An exciton in a dielectric quantum well

Both carriers lie in the midplane of a slab of width L = 1, with 7/3 times its surroundings' permittivity, so v = 1/r + 2Σ 0.4ⁿ/√(r² + n²) over n ≥ 1. In excitonic units the relative motion in the continuum plane has H = −½∇² + V, with V = −v. Enclose E, the lowest level with angular momentum m = 1.

Bounds are rounded outwards (lower ones down, upper ones up), and coefficients so as to lower each tangent and raise the parabola. Gaps and percentages come from the printed numbers.

On radial functions, with measure r dr, H = −½(d²/dr² + (1/r)d/dr) + 0.5/r² + V. Near 0, v ≈ 1/r + 1.022, and far out v ≈ (7/3)/r − (70/27)/r³. Since V ≥ −(7/3)/r, the Coulomb level with no nodes, n = 3/2, gives E ≥ −(7/3)²/(2·1.5²) = −98/81. V is convex in 1/r, so it lies above its tangent at r = 1.5, −0.266 − 1.545/r. Hence E ≥ −0.266 − 1.545²/(2·1.5²) ≥ −0.797. V is concave in r², so it lies below the parabola −1.346 + 0.08299r² that touches at r = 2.2. Its frequency is ω = √0.16598, so E ≤ −1.346 + 2ω ≤ −0.531.

The positive function ψ = r (r + 1.1)^(0.594) exp(−1.21r) has
  Hψ/ψ = V − 0.73205 + 1.005/r + 1.52874/(r + 1.1) + 0.120582/(r + 1.1)².
Interval arithmetic shows that this exceeds −0.754 everywhere, so by Barta's theorem E does too.
Some values, each from the unrounded v:
r | r·v | V | tangent | parabola | Hψ/ψ
0.06 | 1.06 | −17.7 | −26.0 | −1.35 | −0.261
0.2 | 1.20 | −6.01 | −7.99 | −1.34 | −0.465
0.5 | 1.47 | −2.93 | −3.36 | −1.33 | −0.651
1 | 1.77 | −1.77 | −1.81 | −1.26 | −0.740
2 | 2.05 | −1.02 | −1.04 | −1.01 | −0.748
3 | 2.16 | −0.721 | −0.781 | −0.599 | −0.738
5 | 2.25 | −0.451 | −0.575 | 0.729 | −0.728
10 | 2.31 | −0.231 | −0.421 | 6.95 | −0.724

Temple's E ≥ ⟨H⟩ − variance/(ρ − ⟨H⟩) needs a floor ρ under all but one level of m = 1. The tangent at r = 3.2, with n = 5/2, gives −0.0688 − 1.958²/(2·2.5²) ≥ −0.3756. That is used as ρ. The trial φ = r (1 + (19/30)r)exp(−1.3r) has Hφ = r (0.58 − (3211/6000)r)exp(−1.3r) + (V + 1/r)φ, so ⟨H⟩ ≈ 0.5004 − 1.2391 = −0.7387, the first term being kinetic, with variance 1.51e-4. Subtracting 1.51e-4/0.363 gives E ≥ −0.7392.

Lehmann's and Ritz's bounds from r (1 + (α − 2/3)r)exp(−αr), with a geometric sequence of α chosen afresh in each row. The moments (uncertified) are Ritz's, and the variance is that of the mixture with the highest Temple bound. Gaps are relative to the binding at the best upper bound.
functions | first α | ratio | ⟨r⟩ | ⟨v⟩ | variance | lower | upper | gap/binding | seconds, given the α
1 | 1.3 | – | 1.94 | 1.24 | 1.5e-4 | −0.73915 | −0.73872 | 5.8e-4 | 0.01
2 | 1 | 1.3 | 1.96 | 1.23 | 1.3e-4 | −0.73905 | −0.73876 | 3.9e-4 | 0.01
3 | 1.2 | 1.3 | 1.96 | 1.23 | 8.5e-6 | −0.738804 | −0.738781 | 3.1e-5 | 0.02
5 | 1 | 1.3 | 1.96 | 1.23 | 7.3e-8 | −0.73878397 | −0.73878380 | 2.3e-7 | 0.02

So −0.73878397 ≤ E ≤ −0.73878380. Half of the variance comes from r < 0.37 with one function, and from r < 0.50 with 5. Relative to the binding energy, the earlier lower bounds fall short of the best upper one by 64% (Coulomb), 7.9% (tangent) and 2.1% (Barta).

Varying L:
L | tangent | parabola | lower | upper
0.35 | −1.05 | −0.637 | −0.98195 | −0.98194
0.7 | −0.892 | −0.575 | −0.82629 | −0.82628
1 | −0.797 | −0.531 | −0.73879 | −0.73878
1.4 | −0.705 | −0.482 | −0.65684 | −0.65683
2.8 | −0.528 | −0.376 | −0.50370 | −0.50369